A local energy with a node for a linear-plus-quadratic potential in two dimensions

(a) A particle in two dimensions has H = −∇² + V with V = r²/4 − r/4 (ħ²/2m = 1). E₀ < E₁ < … are its levels with angular momentum ℓ = 3. Bound the excited level E₁.
(b) As in (a), with V = r² − r/4.
(c) As in (a), with V = 9r² − r/4.

Bounds are rounded outwards (lower ones down, upper ones up). Gaps and percentages come from the rounded numbers as printed.

(a) Writing ψ = r³e^(3iθ)f(r) makes f a radial function in 8 dimensions, with ∇²f = f″ + 7f′/r and weight r⁷.

Let ξ = P exp(−∫W dr) have one node. States that vanish at ξ's node form a subspace of codimension one, on which Barta's argument works on each side, so E₁ ≥ inf U with U = Hξ/ξ = V + div W − W² + (2WP′ − ∇²P)/P and div W = W′ + 7W/r. W is chosen to cancel the pole, and primes mean d/dr.

Take P = r − 14/5 and W = 25r/56. Then
  2WP′ − ∇²P = 25r/28 − 7/r = (25/28 + 5/(2r))(r − 14/5)
  V + div W − W² = 159r²/3136 − r/4 + 25/7
  U = 159r²/3136 − r/4 + 125/28 + 5/(2r)
  r(U − 240/49) = 159r³/3136 − r²/4 − 85r/196 + 5/2 = (r − 4)²(159r/3136 + 61/392) + 1/98 ≥ 0
so E₁ ≥ 240/49 > 4.89.

Upper bound. The eigenvalues of H on any two-dimensional subspace, its Ritz values, lie above E₀ and E₁ in turn. Take φ = r⁵ e^(−3r) and the orthogonal χ = (r − 3)φ. Matrix elements are taken as (g, Hh) = ∫(g′h′ + Vgh). Averaging over the normalized φ², ⟨rⁿ⁺¹⟩/⟨rⁿ⟩ = (n + 18)/6, so ⟨1/r²⟩ = 9/68, ⟨1/r⟩ = 6/17, ⟨r⟩ = 3, ⟨r²⟩ = 19/2, ⟨r³⟩ = 95/3 and ⟨r⁴⟩ = 665/6. Then
  (φ, Hφ) = ⟨r²/4 − r/4 + 9 − 30/r + 25/r²⟩ = 19/8 − 3/4 + 9 − 180/17 + 225/68 = 455/136
  (φ, Hχ) = ⟨r³/4 − r² + 39r/4 − 60 + 120/r − 75/r²⟩ = 95/12 − 19/2 + 117/4 − 60 + 720/17 − 675/68 = 19/204
  (χ, Hχ) = ⟨r⁴/4 − 7r³/4 + 51r²/4 − 369r/4 + 315 − 450/r + 225/r²⟩ = 665/24 − 665/12 + 969/8 − 1107/4 + 315 − 2700/17 + 2025/68 = 535/204
  ‖χ‖² = ⟨r² − 6r + 9⟩ = 19/2 − 18 + 9 = 1/2
The Ritz values solve (E − 455/136)(E − 535/102) = 361/20808, so E₀ ≤ 3505/816 − √((775/816)² + 361/20808) < 3.34 and E₁ ≤ 3505/816 + √((775/816)² + 361/20808) < 5.26.

So 4.89 ≤ E₁ ≤ 5.26, a gap of 20% of the spacing E₁ − E₀ (1.87). Numerically (uncertified) E₁ ≈ 5.172. On the same scale the lower bound misses it by 15%, and the upper by 4.7%.

(b) Take P = r − 2 and W = 7r/8. Then
  2WP′ − ∇²P = 7r/4 − 7/r = (7/4 + 7/(2r))(r − 2)
  V + div W − W² = 15r²/64 − r/4 + 7
  U = 15r²/64 − r/4 + 35/4 + 7/(2r)
  r(U − 87/8) = 15r³/64 − r²/4 − 17r/8 + 7/2 = (r − 2)²(15r/64 + 63/128) + (25/128)(r − 14/5)² ≥ 0
so E₁ ≥ 87/8 > 10.87.

Take P = r − 2 and W = r − 1/4. Then
  2WP′ − ∇²P = 2r − 1/2 − 7/r = (2 + 7/(2r))(r − 2)
  V + div W − W² = r/4 + 127/16 − 7/(4r)
  U = r/4 + 159/16 + 7/(4r)
  r(U − 45/4) = r²/4 − 21r/16 + 7/4 = (1/4)(r − 21/8)² + 7/256 ≥ 0
so E₁ ≥ 45/4 = 11.25.

Upper bound. Take φ = r⁴ e^(−4r) and the orthogonal χ = (r − 2)φ. Averaging over the normalized φ², ⟨rⁿ⁺¹⟩/⟨rⁿ⟩ = (n + 16)/8, so ⟨1/r²⟩ = 32/105, ⟨1/r⟩ = 8/15, ⟨r⟩ = 2, ⟨r²⟩ = 17/4, ⟨r³⟩ = 153/16 and ⟨r⁴⟩ = 2907/128. Then
  (φ, Hφ) = ⟨r² − r/4 + 16 − 32/r + 16/r²⟩ = 17/4 − 1/2 + 16 − 256/15 + 512/105 = 635/84
  (φ, Hχ) = ⟨r³ − 9r²/4 + 33r/2 − 68 + 84/r − 32/r²⟩ = 153/16 − 153/16 + 33 − 68 + 224/5 − 1024/105 = 1/21
  (χ, Hχ) = ⟨r⁴ − 17r³/4 + 21r² − 105r + 233 − 208/r + 64/r²⟩ = 2907/128 − 2601/64 + 357/4 − 210 + 233 − 1664/15 + 2048/105 = 2591/896
  ‖χ‖² = ⟨r² − 4r + 4⟩ = 17/4 − 8 + 4 = 1/4
The Ritz values solve (E − 635/84)(E − 2591/224) = 4/441, so E₀ ≤ 12853/1344 − √((2693/1344)² + 4/441) < 7.56 and E₁ ≤ 12853/1344 + √((2693/1344)² + 4/441) < 11.57.

So 11.25 ≤ E₁ ≤ 11.57, a gap of 8.2% of the spacing E₁ − E₀ (3.91). Numerically (uncertified) E₁ ≈ 11.421. On the same scale the lower bounds 10.87 and 11.25 miss it by 14% and 4.4%, and the upper by 3.8%.

(c) Take P = r − 9/8 and W = 224r/81. Then
  2WP′ − ∇²P = 448r/81 − 7/r = (448/81 + 56/(9r))(r − 9/8)
  V + div W − W² = 8873r²/6561 − r/4 + 1792/81
  U = 8873r²/6561 − r/4 + 2240/81 + 56/(9r)
  r(U − 859/25) = 8873r³/6561 − r²/4 − 13579r/2025 + 56/9 = (r − 27/20)²(8873r/6561 + 16531/4860) + 437r/32400 + 1663/72000 ≥ 0
so E₁ ≥ 859/25 = 34.36.

Upper bound. Take φ = r⁴ e^(−7r) and the orthogonal χ = (r − 8/7)φ. Averaging over the normalized φ², ⟨rⁿ⁺¹⟩/⟨rⁿ⟩ = (n + 16)/14, so ⟨1/r²⟩ = 14/15, ⟨1/r⟩ = 14/15, ⟨r⟩ = 8/7, ⟨r²⟩ = 68/49, ⟨r³⟩ = 612/343 and ⟨r⁴⟩ = 5814/2401. Then
  (φ, Hφ) = ⟨9r² − r/4 + 49 − 56/r + 16/r²⟩ = 612/49 − 2/7 + 49 − 784/15 + 224/15 = 3509/147
  (φ, Hχ) = ⟨9r³ − 295r²/28 + 345r/7 − 119 + 84/r − 128/(7r²)⟩ = 5508/343 − 5015/343 + 2760/49 − 119 + 392/5 − 256/15 = 100/1029
  (χ, Hχ) = ⟨9r⁴ − 583r³/28 + 3005r²/49 − 8934r/49 + 233 − 832/(7r) + 1024/(49r²)⟩ = 52326/2401 − 89199/2401 + 204340/2401 − 71472/343 + 233 − 1664/15 + 2048/105 = 7076/2401
  ‖χ‖² = ⟨r² − 16r/7 + 64/49⟩ = 68/49 − 128/49 + 64/49 = 4/49
The Ritz values solve (E − 3509/147)(E − 1769/49) = 2500/21609, so E₀ ≤ 4408/147 − √((899/147)² + 2500/21609) < 23.87 and E₁ ≤ 4408/147 + √((899/147)² + 2500/21609) < 36.12.

So 34.36 ≤ E₁ ≤ 36.12, a gap of 15% of the spacing E₁ − E₀ (11.9). Numerically (uncertified) E₁ ≈ 35.667. On the same scale the lower bound misses it by 11%, and the upper by 3.8%.